Bounds on the spread of a π₂ hole in acrylamide

Acrylamide, C₃H₅NO, is the planar all-trans zigzag CH₂–CH–C(O)–NH₂, numbered 1 to 4 in that order, with O5 on C3. Its chain bonds lie in the yz plane at ±30° to +y, with the even atoms towards +z, and all its angles are 120°. It has C1–C2 = 1.34, C2–C3 = 1.50, C3–N4 = 1.36, C3–O5 = 1.22, C–H = 1.09 and N–H = 1.01 Å. Ĥ is the Coulomb Hamiltonian of 6 π electrons (32 more are frozen) in 5 orbitals: π₁² π₂² π₃² of Hartree–Fock (RHF) in cc-pVDZ, and the 2 virtual π combinations closest to the STO-3G space. Its rounded integrals define a finite-basis problem, not the continuum one. Energies are in eV, with totals counted from E(RHF) = −245.842 Eh. The Fock levels are π₁ −15.48 (37% on C3), π₂ −11.07 (61% on N4), π₃ −10.36 (41% on C2), π₄ 5.69 (40% on C1) and π₅ 10.35 (39% on C3). Percentages are uncertified weights of orbitals on atoms and, below, of vectors in excitations i → a of the RHF determinant (only the largest are listed).

ψ is the lowest of 50 ¹A′ states (in Cs). An electron is suddenly removed from π₂. Bound the probability F(t) that the ion is left less than t above ψ, from k Lanczos steps on the normalized hole state. Their diagonal and off-diagonal elements a_k and b_k are fixed by its first 2k energy moments (ψ comes from an untimed, verified diagonalization). Bounds are rounded outwards. Widths are taken from the printed bounds; other table entries, intermediate steps and diagnostics use unrounded values.

The π₂ spin orbital has occupation 0.9889, and its hole spreads over 75 ²A″ states with mean a₁ = 11.343, against Koopmans' 11.07. The variance, b₁² = 3.894², is 31% π₁ π₂ → π₄, 29% π₁ π₂ → π₅ and 7.7% π₁ π₃ → π₄. By Cantelli, F(7) ≤ 3.894²/(3.894² + 4.343²) ≈ 0.446 and F(19) ≥ 7.657²/(3.894² + 7.657²) ≈ 0.794.

With a₂ = 27.968 and b₂ = 4.561, the orthonormal polynomials at t = 13 are p₁ = 1.657/3.894 = 0.4255 and p₂ = (−14.968×0.4255 − 3.894)/4.561 = −2.2501. So a line at 13 can hold at most 1/(1 + 0.4255² + 2.2501²) ≈ 0.161. It does so when the Lanczos matrix is extended to 3×3 with the diagonal element 13 − 4.561×0.4255/(−2.2501) ≈ 13.9, which gives the rounded weights 0.8013 at 10.1, 0.1602 at 13 and 0.0386 at 30.1. By the Chebyshev–Markov–Stieltjes inequalities, its weight below t, without and with that line, encloses the true one: F(13) is in [0.801, 0.962]. No gap is needed.

The chain goes on with (a, b) = (25.8, 11.0), (33.0, 12.2), …, and 32 steps take 3 ms. The table bounds F(t), and its last row the most that any cell of a fine partition of the energy axis can hold:
t | k = 1 | k = 2 | k = 4 | k = 8 | k = 16 | k = 32
7 | [0, 0.446] | [0, 0.049] | [0, 0.006] | [0, 0.001] | [0, 0.001] | [0, 0.001]
9 | [0, 0.735] | [0, 0.246] | [0, 0.056] | [0, 0.015] | [0, 0.001] | [0, 0.001]
10 | [0, 0.894] | [0, 0.729] | [0, 0.471] | [0, 0.395] | [0, 0.007] | [0, 0.001]
11 | [0, 0.993] | [0.180, 0.960] | [0.560, 0.946] | [0.622, 0.942] | [0.937, 0.940] | [0.939, 0.940]
12 | [0.027, 1] | [0.639, 0.961] | [0.837, 0.949] | [0.872, 0.945] | [0.939, 0.940] | [0.939, 0.940]
13 | [0.153, 1] | [0.801, 0.962] | [0.888, 0.951] | [0.918, 0.946] | [0.939, 0.940] | [0.939, 0.940]
15 | [0.468, 1] | [0.893, 0.964] | [0.916, 0.957] | [0.935, 0.948] | [0.939, 0.940] | [0.939, 0.940]
19 | [0.794, 1] | [0.931, 0.969] | [0.935, 0.965] | [0.941, 0.960] | [0.947, 0.957] | [0.953, 0.954]
any one line | ≤ 1 | ≤ 0.96 | ≤ 0.95 | ≤ 0.87 | ≤ 0.49 | ≤ 0.49

Diagonalization (uncertified) finds the main lines 0.48 at 10.06 (46% π₂ hole), 0.46 at 10.80 (49% π₃ hole), 0.0058 at 18.48 (49% π₂ π₃ → π₄) and 0.012 at 29.28 (15% π₁ π₂ → π₄). At k = 16, the moments prove that no state of the ion holds half of the π₂ hole, so the orbital picture fails for it.

For each hole, the same bounds on F at a window's two ends bound the weight in it:
hole | occupation | a₁ | b₁ | k | heaviest Ritz line | window | weight in it
π₁ | 0.989 | 15.83 | 3.51 | 32 | 0.788 at 14.25 | 12 to 16 | [0.788, 0.789]
π₂ | 0.989 | 11.34 | 3.89 | 32 | 0.482 at 10.06 | 8 to 12 | [0.939, 0.940]
π₃ | 0.966 | 11.00 | 2.74 | 32 | 0.503 at 10.80 | 9 to 13 | [0.946, 0.947]